Building Bazley's bound for ¹Σ⁺, ³Σ⁺ and ³Π in Li₃He⁹⁺ (line with spacings R, 3R/2 and R, R = 1 bohr)

Two electrons move in the continuum around fixed nuclei: Li(1), Li(2), Li(3) and He lie on a line in that order, with spacings R, 3R/2 and R, where R = 1. In atomic units Ĥ = h₁ + h₂ + 1/r₁₂, with h = −∇²/2 − 3/r_Li(1) − 3/r_Li(2) − 3/r_Li(3) − 2/r_He. Energies omit the nuclear repulsion, 6/1 + 9/1 + 9/1.5 + 6/2.5 + 9/2.5 + 6/3.5 ≈ 28.714. The point group is C∞v, of whose rotations about the z axis only multiples of 45° are used to sort the states. In each of the sectors ¹Σ⁺ (totally symmetric), ³Σ⁺ and ³Π (transforming like x), the levels are E₀ ≤ E₁ ≤ …, with each multiplet counted once. Which configurations carry the lower bound on E₀?

Bounds are rounded outwards (lower ones down, upper ones up). Gaps and percentages come from the printed numbers.

The states of h below −3.08 are counted by the eigenvalues above 1 of its Birman–Schwinger kernel. Expanding that in 2024 Sturmians, with a bound on the rest, shows that eigenvalue number 24 is at most 0.988, so there are only 23: 9×σ + 5×π + 2×δ. Gaussian orbitals |i⟩ approximate those, and 2×σ + 2×π more, marked °, allow for correlation. Bounds on their residuals prove h ≥ Σ eᵢ|i⟩⟨i| − 3.08(1 − P), where P projects on all 29. These are the main ones used below, with their radius about the centre of charge, their mean inverse distance from each kind of centre (which shows where they sit) and their e:

orbital | √⟨r²⟩ | ⟨1/r_Li(1)⟩ | ⟨1/r_Li(2)⟩ | ⟨1/r_Li(3)⟩ | ⟨1/r_He⟩ | e
1σ | 1.03 | 1.48 | 2.57 | 0.67 | 0.39 | −10.607
2σ | 1.13 | 0.54 | 0.71 | 2.85 | 1.03 | −9.710
3σ | 1.45 | 2.50 | 1.62 | 0.60 | 0.38 | −8.546
4σ | 1.78 | 0.39 | 0.61 | 1.16 | 2.02 | −6.475
1π | 1.3 | 0.74 | 1.02 | 0.70 | 0.45 | −5.828
5σ | 1.5 | 0.59 | 1.00 | 1.08 | 0.66 | −5.201
2π | 1.6 | 0.62 | 0.70 | 0.88 | 0.65 | −5.059
6σ | 1.7 | 0.95 | 0.92 | 0.67 | 0.47 | −4.485
3π | 1.9 | 0.68 | 0.67 | 0.62 | 0.58 | −3.987
4π | 2.3 | 0.47 | 0.59 | 0.49 | 0.38 | −3.410
11σ° | 1.8 | 1.02 | 0.99 | 1.42 | 0.71 | −2.067
7π° | 1.9 | 0.65 | 1.12 | 0.82 | 0.46 | −1.630

Without repulsion a configuration has its bare energy, the sum of its e. A state with an electron outside P is only known to lie above −10.607 − 3.08 = −13.687, a ceiling on every bound from these orbitals. Bazley's projection restores part of the repulsion: by Cauchy–Schwarz, 1/r₁₂ is at least the operator that is (Q r₁₂ Q)⁻¹ on a set Q of configurations and 0 elsewhere, so that replacement lowers every level. A bound is set either by an eigenvalue of the matrix inside Q or by something left outside. Q starts from the lowest configuration. Each later step adds the lowest one outside if that holds the bound down, and otherwise the one that gains most at that step. The first few give a certificate: with their bare energies D on a diagonal and a rounded matrix M ≥ Q r₁₂ Q, completing squares in D + M⁻¹ − x leaves as many negative ones as there are eigenvalues below x. That is done with the exact M⁻¹ and shown rounded, without terms under 0.0005, and rounding M and x can leave it a little below the table's row for the same configurations. The conclusions use each table's last row, and not these short certificates.

¹Σ⁺ has 11·12/2 (σ⊗σ) + 7·8/2 (π⊗π) + 2·3/2 (δ⊗δ) = 97 configurations. From above, 256 correlated Gaussians give −19.8987, which leaves 1.3153 to recover from bare (1σ)².

added to Q | its bare energy | bound set by | E₀ ≥ | recovered
(1σ)² | −10.607 − 10.607 = −21.214 | 1σ 2σ | −20.317 | 68.2%
1σ 2σ | −10.607 − 9.710 = −20.317 | Q's matrix | −20.079 | 86.3%
1σ 3σ | −10.607 − 8.546 = −19.153 | Q's matrix | −20.058 | 87.9%
(3σ)² | −8.546 − 8.546 = −17.092 | Q's matrix | −20.040 | 89.3%
1σ 5σ | −10.607 − 5.201 = −15.808 | Q's matrix | −20.028 | 90.2%
(2σ)² | −9.710 − 9.710 = −19.420 | Q's matrix | −20.019 | 90.9%
2σ 3σ | −9.710 − 8.546 = −18.256 | Q's matrix | −20.013 | 91.3%
all 97 |  | Q's matrix | −19.974 | 94.3%

For the first three, with x = −20.061:

rows of M | rows of M⁻¹, to four decimals | diagonal of D + M⁻¹ − x
0.862  −0.228  0.174 | 1.2388  0.1395  −0.2072 | 0.0858
−0.228  1.686  −0.228 | 0.1395  0.6302  0.1346 | 0.3742
0.174  −0.228  0.887 | −0.2072  0.1346  1.2026 | 2.1106

The quadratic form is about 2.111(v₃ − 0.098v₁ + 0.064v₂)² + 0.366(v₂ + 0.418v₁)² + 0.0017v₁². Outside Q nothing is below (2σ)² at −19.420, so E₀ ≥ −20.061, against the table's −20.058.

³Σ⁺ has 11·10/2 (σ⊗σ) + 7·6/2 (π⊗π) + 2·1/2 (δ⊗δ) = 77 configurations. From above, 256 correlated Gaussians give −19.7247, which leaves 0.5923 to recover from bare 1σ 2σ.

added to Q | its bare energy | bound set by | E₀ ≥ | recovered
1σ 2σ | −10.607 − 9.710 = −20.317 | Q's matrix | −19.787 | 89.5%
2σ 3σ | −9.710 − 8.546 = −18.256 | Q's matrix | −19.767 | 92.9%
1σ 4σ | −10.607 − 6.475 = −17.082 | Q's matrix | −19.759 | 94.2%
2σ 6σ | −9.710 − 4.485 = −14.195 | Q's matrix | −19.757 | 94.5%
3σ 4σ | −8.546 − 6.475 = −15.021 | Q's matrix | −19.756 | 94.7%
1σ 6σ | −10.607 − 4.485 = −15.092 | Q's matrix | −19.755 | 94.9%
2σ 11σ° | −9.710 − 2.067 = −11.777 | Q's matrix | −19.755 | 94.9%
all 77 |  | Q's matrix | −19.749 | 95.9%

For the first three, with x = −19.76:

rows of M | rows of M⁻¹, to four decimals | diagonal of D + M⁻¹ − x
1.885  −0.440  −0.282 | 0.5654  0.1088  0.0635 | 0.0084
−0.440  2.250  0.063 | 0.1088  0.4657  0.0006 | 1.9697
−0.282  0.063  2.402 | 0.0635  0.0006  0.4238 | 3.1018

The quadratic form is about 3.102(v₃ + 0.020v₁)² + 1.970(v₂ + 0.055v₁)² + 0.0011v₁². Outside Q nothing is below 1σ 3σ at −19.153, so E₀ ≥ −19.76, against the table's −19.759.

³Π has 11·7 (σ⊗π) + 7·2 (π⊗δ) = 91 configurations. From above, 256 correlated Gaussians give −15.6479, which leaves 0.7871 to recover from bare 1σ 1π.

added to Q | its bare energy | bound set by | E₀ ≥ | recovered
1σ 1π | −10.607 − 5.828 = −16.435 | Q's matrix | −15.737 | 88.7%
1σ 4π | −10.607 − 3.410 = −14.017 | Q's matrix | −15.728 | 89.8%
3σ 1π | −8.546 − 5.828 = −14.374 | Q's matrix | −15.721 | 90.7%
1σ 7π° | −10.607 − 1.630 = −12.237 | Q's matrix | −15.716 | 91.3%
1σ 3π | −10.607 − 3.987 = −14.594 | Q's matrix | −15.711 | 92.0%
1π 5σ | −5.828 − 5.201 = −11.029 | Q's matrix | −15.707 | 92.5%
2σ 2π | −9.710 − 5.059 = −14.769 | Q's matrix | −15.702 | 93.1%
all 91 |  | Q's matrix | −15.681 | 95.8%

For the first three, with x = −15.722:

rows of M | rows of M⁻¹, to four decimals | diagonal of D + M⁻¹ − x
1.432  −0.233  −0.167 | 0.7191  0.0736  0.0757 | 0.0061
−0.233  2.295  −0.017 | 0.0736  0.4433  0.0124 | 2.1483
−0.167  −0.017  1.602 | 0.0757  0.0124  0.6322 | 1.9802

The quadratic form is about 2.148(v₂ + 0.034v₁ + 0.006v₃)² + 1.980(v₃ + 0.038v₁)² + 0.0007v₁². Outside Q nothing is below 1σ 2π at −15.666, so E₀ ≥ −15.722, against the table's −15.721.

Taking out of the full Q every configuration with an orbital of one symmetry lowers the bounds by:

orbitals | ¹Σ⁺ | ³Σ⁺ | ³Π
σ | 1.240 (to bare (1σ)²) | 0.568 (to bare 1σ 2σ) | 0.754 (to bare 1σ 1π)
π | 0.017 | 0.001 | 0.754 (to bare 1σ 1π)
δ | under 0.001 | under 0.001 | 0.003

The full bounds took 44 s. In the vector that attains each (uncertified), the slack comes from the projected repulsion and from replacing h by e. Those two parts reach from the unrounded bound up to that vector's own true energy, and so need not add up to the gap to the Gaussians' upper bound. That gap is also given relative to the ionization energy (the ion's ground energy, from a separate trial function, less this level's upper bound: −10.593 + 19.898 = 9.305 for ¹Σ⁺, −10.593 + 19.724 = 9.131 for ³Σ⁺, −10.593 + 15.647 = 5.054 for ³Π).

sector | leading weights | true − projected repulsion | ⟨h₁ + h₂⟩ − bare | gap
¹Σ⁺ | (1σ)² 0.719, 1σ 2σ 0.251, 1σ 3σ 0.014 | 1.0209 − 0.9468 = 0.0741 | 0.0221 | 0.0753 (0.81%)
³Σ⁺ | 1σ 2σ 0.994, 2σ 3σ 0.0040, 1σ 3σ 0.00067 | 0.5619 − 0.5568 = 0.0051 | 0.0189 | 0.0243 (0.27%)
³Π | 1σ 1π 0.951, 1σ 2π 0.039, 2σ 2π 0.0022 | 0.7250 − 0.7044 = 0.0206 | 0.0151 | 0.0331 (0.65%)